A particle in a polyomino of 13 squares with three partitions

A B · · · ·
C D E F G H
I J K L M ·

A to M are unit squares. Walls of zero thickness stand between A and C, between D and E and between L and M. Bound the lowest eigenvalue λ of the continuum −∇² in the lettered region, with ψ = 0 on its walls. Which shared edges matter most to the lower bound?

Bounds are rounded outwards (lower ones down, upper ones up). Gaps and losses come from the printed bounds.

Enlarging the region lowers λ, so the enclosing 6×3 box gives λ ≥ π²(1/36 + 1/9) ≥ 1.370. Rounding it into a disc of the same area 13 also lowers it (Faber–Krahn), so λ ≥ 2.4048²π/13 ≥ 1.397. Along a wall-to-wall chord of length ℓ, the kinetic energy is at least π²/ℓ² per unit probability. Summed over the axis-parallel chords through a point, 1/ℓ² is 1/16 + 1/9 = 25/144 in J; 1/16 + 1/4 = 5/16 in E, F, G, I, K and L; 1/9 + 1/4 = 13/36 in B and D; 1/4 + 1/4 = 1/2 in C; 1/16 + 1 = 17/16 in H; 1/4 + 1 = 5/4 in A and M. So λ ≥ 25π²/144 ≥ 1.713.

The inscribed 2×2 rectangle CDIJ gives λ ≤ π²/2 ≤ 4.935. A better trial state mixes the normalized ground states of four rectangles, each extended by zero: u₁ on CDIJ (2×2, level 4.935), u₂ on EFKL (2×2, level 4.935), u₃ on IJKL (4×1, level 10.49) and u₄ on BDJ (1×3, level 10.97). Where they overlap, (∫uᵢuⱼ, ∫∇uᵢ·∇uⱼ) is (0.360, 1.12) for u₁u₃ and u₂u₃; (0.486, 1.74) for u₁u₄; (0.207, 0.356) for u₃u₄. These are rounded to the safe side, and ψ = 10u₁ + 6u₂ + 2u₃ + u₄ has ∫ψ² ≥ 174.588 and ∫|∇ψ|² ≤ 831.994, so λ ≤ 4.766.

Hersch's method gives each shared edge its own number p, and adds p∫ψ² over that edge to the energy on one side and −p∫ψ² on the other, which changes nothing in total. Each square then separates into intervals with these Robin coefficients at their ends (∞ at walls), and λ is at least the lowest square's level. The table gives each interval's two coefficients and its ground state, with rounded constants and coordinates measured within the square, and adds up the exact levels, each rounded down.

square | x ends: ground state | y ends: ground state | level ≥
A | (∞, −2.5): sinh(2.46x) | (∞, ∞): sin(πy) | −6.08 + 9.86 = 3.78
B | (2.5, ∞): sin(2.38(1−x)) | (−1.5, ∞): sinh(1.29(1−y)) | 5.66 − 1.66 = 4.00
C | (∞, −0.7): sin(0.921x) | (0.2, ∞): sin(1.69(1−y)) | 0.84 + 2.85 = 3.69
D | (0.7, ∞): sin(1.92(1−x)) | (−0.6, 1.5): 1 + 1.50(1−y) | 3.68
E | (∞, 0.3): sin(1.74x) | (−0.7, ∞): sin(0.921(1−y)) | 3.03 + 0.84 = 3.87
F | (−0.3, 1.4): sin(0.702(1−x) + 0.46) | (0.4, ∞): sin(1.79(1−y)) | 0.49 + 3.20 = 3.69
G | (−1.4, 2.5): sinh(1.34(1−x) + 0.60) | (2.5, ∞): sin(2.38(1−y)) | −1.81 + 5.66 = 3.85
H | (−2.5, ∞): sinh(2.46(1−x)) | (∞, ∞): sin(πy) | −6.08 + 9.86 = 3.78
I | (∞, −0.3): sin(1.35x) | (∞, −0.2): sin(1.43y) | 1.82 + 2.05 = 3.87
J | (0.3, 0): cos(0.522(1−x)) | (∞, 0.6): sin(1.88y) | 0.27 + 3.53 = 3.80
K | (0, 0.1): cos(0.311x) | (∞, 0.7): sin(1.92y) | 0.09 + 3.68 = 3.77
L | (−0.1, ∞): sin(1.50(1−x)) | (∞, −0.4): sin(1.26y) | 2.26 + 1.59 = 3.85
M | (∞, ∞): sin(πx) | (∞, −2.5): sinh(2.46y) | 9.86 − 6.08 = 3.78

Hence λ ≥ 3.68, set by D. Subdividing tightens this. Each row below uses the optimal p on its grid for the lower bound, and Rayleigh–Ritz with piecewise biquadratic functions for the upper one. Graded parts grow as 1:3:5:… from both ends.

parts per side | numbers p | functions | lower | upper | gap/upper | time
1 | 14 | 29 | 3.78 | 4.39 | 14% | 10 ms
2 equal | 80 | 161 | 3.93 | 4.29 | 8.4% | 30 ms
4 equal | 368 | 737 | 4.05 | 4.25 | 4.7% | 60 ms
8 equal | 1568 | 3137 | 4.130 | 4.225 | 2.2% | 0.2 s
8 graded | 1568 | 3137 | 4.170 | 4.212 | 1.0% | 0.2 s
16 graded | 6464 | 12929 | 4.194 | 4.208 | 0.33% | 1.1 s

The certificate's 3.68 closes 79% of the gap between the chords' 1.713 and the upper bound 4.208.

The undivided squares give 3.783 with optimal p. Here one edge at a time is held at p = 0, a plain Neumann cut, and the others are re-optimized.

edge | size of its best p | λ ≥ | loss
E–K | 0.73 | 3.557 | 0.226
C–D | 0.71 | 3.579 | 0.204
B–D | 1.56 | 3.607 | 0.176
D–J | 0.57 | 3.615 | 0.168
F–G | 1.43 | 3.634 | 0.149
G–M | 2.50 | 3.652 | 0.131
A–B | 2.50 | 3.705 | 0.078
F–L | 0.43 | 3.714 | 0.069
E–F | 0.28 | 3.761 | 0.022
I–J | 0.28 | 3.767 | 0.016
J–K | 0.04 | 3.768 | 0.015
C–I | 0.27 | 3.768 | 0.015
G–H | 2.50 | 3.773 | 0.010
K–L | 0.10 | 3.781 | 0.002

The largest p, 2.50 at A–B (tied with two others), isn't the most needed: its two squares hold 0.8% of the best trial state, and those of E–K hold 27%.